Is there a gap in a four-state chain with the moves 01 ↔ 13 and 12 ↔ 33?

Each site of an infinite chain has the states |0⟩, |1⟩, |2⟩, |3⟩, and H = Σhᵢ, where hᵢ acts on 2 consecutive sites as P₁ + P₂, with orthogonal projectors on
P₁: 2|01⟩ − 3|13⟩
P₂: 2|12⟩ − |33⟩
Bound Δ, the infimum of the positive spectrum over all finite defects and domain walls between zero-energy states.

All bounds are rounded outwards (lower ones down, upper ones up). The percentage width comes from the printed bounds, as does the factor after “at least”, which is rounded down.

The moves conserve the count N(1) − N(2). Up to period 3, the repeating patterns on which no term acts are 0, 1, 2, 02, 03, 23, 002, 003, 021, 022, 023, 031, 032 and 223.

Upper bounds. H maps a finite defect in such patterns only to other shapes and positions of it, and any positive level among these is at least Δ. A search of hundreds of defects for low levels gave these examples:
- …111 2 000…, …111 33 000…, …111 013 000… and …111 001 000… form a closed class, which stays in place. On it 65H = [[52,−26,0,0], [−26,58,−30,0], [0,−30,65,−30], [0,0,−30,20]]. Here there is 1 zero mode, and the next level is (65 − 3√165)/65 ≤ 0.4072.
- …111 222…, …111 33 222…, …111 013 222…, …111 001 222… and …111 0033 222… form a closed class, which stays in place. On it 65H = [[52,−26,0,0,0], [−26,58,−30,0,0], [0,−30,65,−30,0], [0,0,−30,72,−26], [0,0,0,−26,13]]. Here there is 1 zero mode, and the next level is at most 0.2694, a root of 4225x⁴ − 16900x³ + 22825x² − 11850x + 1844.
- …111 2121 222… belongs to a closed class of 34 shapes, which stays in place. Here there is 1 zero mode, and the next level is at most 0.09096.
- …000 31 222… reaches more than 1000 shapes. Keeping 3, 10, 40, 200, 1000 of them, always adding the narrowest neighbour (widths up to 3, 7, 10, 13, 17), and minimizing ⟨H²⟩/⟨H⟩, which ignores zero modes, gives Δ ≤ 0.466, 0.133, 0.0788, 0.0589, 0.0514.

On 3 sites, h₁+h₂ splits the strings on which it acts into connected classes:
001 013 112 133: [[20,−30,0,0], [−30,65,0,−30], [0,0,52,−26], [0,−30,−26,58]]/65, characteristic polynomial x(x − 1)(845x² − 1690x + 548), eigenvalues 0, (65 − 3√165)/65, 1, (65 + 3√165)/65
010 130 (and 8 more with this spectrum): [[4,−6], [−6,9]]/13, eigenvalues 0, 1
012 033 132: [[72,−26,−30], [−26,13,0], [−30,0,45]]/65, characteristic polynomial x(65x² − 130x + 49), eigenvalues 0, (65 − 4√65)/65, (65 + 4√65)/65
123 312 333: [[4,0,−2], [0,4,−2], [−2,−2,2]]/5, eigenvalues 0, 4/5, 6/5

A short certificate, checked exactly, is M = 0.746{h₁,h₂} + 0.254{h₂,h₃} + {h₁,h₃} + ΣᵢΣ_P aᵢ(P) Pᵢ ≥ 0, where h = ΣP:
projector | a₁, a₂, a₃ | 1 − Σa
P₁ | 0.404, 0.47, 0.11 | 0.016
P₂ | 0.031, 0.73, 0.223 | 0.016
The anticommutators have total weight 1 at each distance up to 2, as in H², and farther terms commute and have products ≥ 0. So the translates of M add up to at most H² − 0.016H, and Δ ≥ 0.016.

Lower bounds. Let εₘ be the least nonzero level of m consecutive terms with open ends. Terms more than 1 apart commute, so their products are ≥ 0, and ‖h‖ ≤ 1. Squaring the block and adding its translates, as Knabe did, then gives Δ ≥ (mεₘ − 1)/(m − 1), which no length below makes positive. More flexibly, a semidefinite program makes Σᵢⱼhᵢhⱼ/(m − |i − j|) − γΣhᵢ/m + Y⊗1 − 1⊗Y ≥ 0 on the block, where Y acts on the excited states of m − 1 terms, within each class of strings that they connect. Over all translates Y cancels and only distant products are missing, so H² ≥ γH and Δ ≥ γ.
m | largest matrix | εₘ ≥ | in the class of | unknowns in Y | γ | seconds
2 | 4 | 0.4071 | 001 | 2 | fails (≈ −0.059) | 0.02
3 | 7 | 0.2527 | 0001 | 21 | 0.0353 | 0.2
4 | 12 | 0.1778 | 00001 | 153 | 0.0373 | 0.6
5 | 20 | 0.1335 | 000012 | 976 | 0.0373 | 4

What mattered at m = 5. Each version of that inequality is limited by a worst block state (uncertified), whose products at distance 0, 1, … add up to about the best γ, in units of its energy. With Y = 0 it has 8, 25, 35, 25, 7% of its energy on successive terms, whereas Y forces equal shares.
version | % of its energy in the leading parts of h | products by distance | γ
Y = 0 | P₁: 86, P₂: 14 | 1.000, −1.100, 0.024, 0.001, ≈0 | none
no products beyond distance 1 | P₁: 87, P₂: 13 | 1.000, −1.017 | none
full | P₁: 92, P₂: 8 | 1.0000, −0.9922, 0.0289, 0.0006, ≈0 | 0.0373

So 0.0373 ≤ Δ ≤ 0.0514, a width of 27% of the upper bound. The level ε₅ exceeds Δ by a factor of at least 2.5.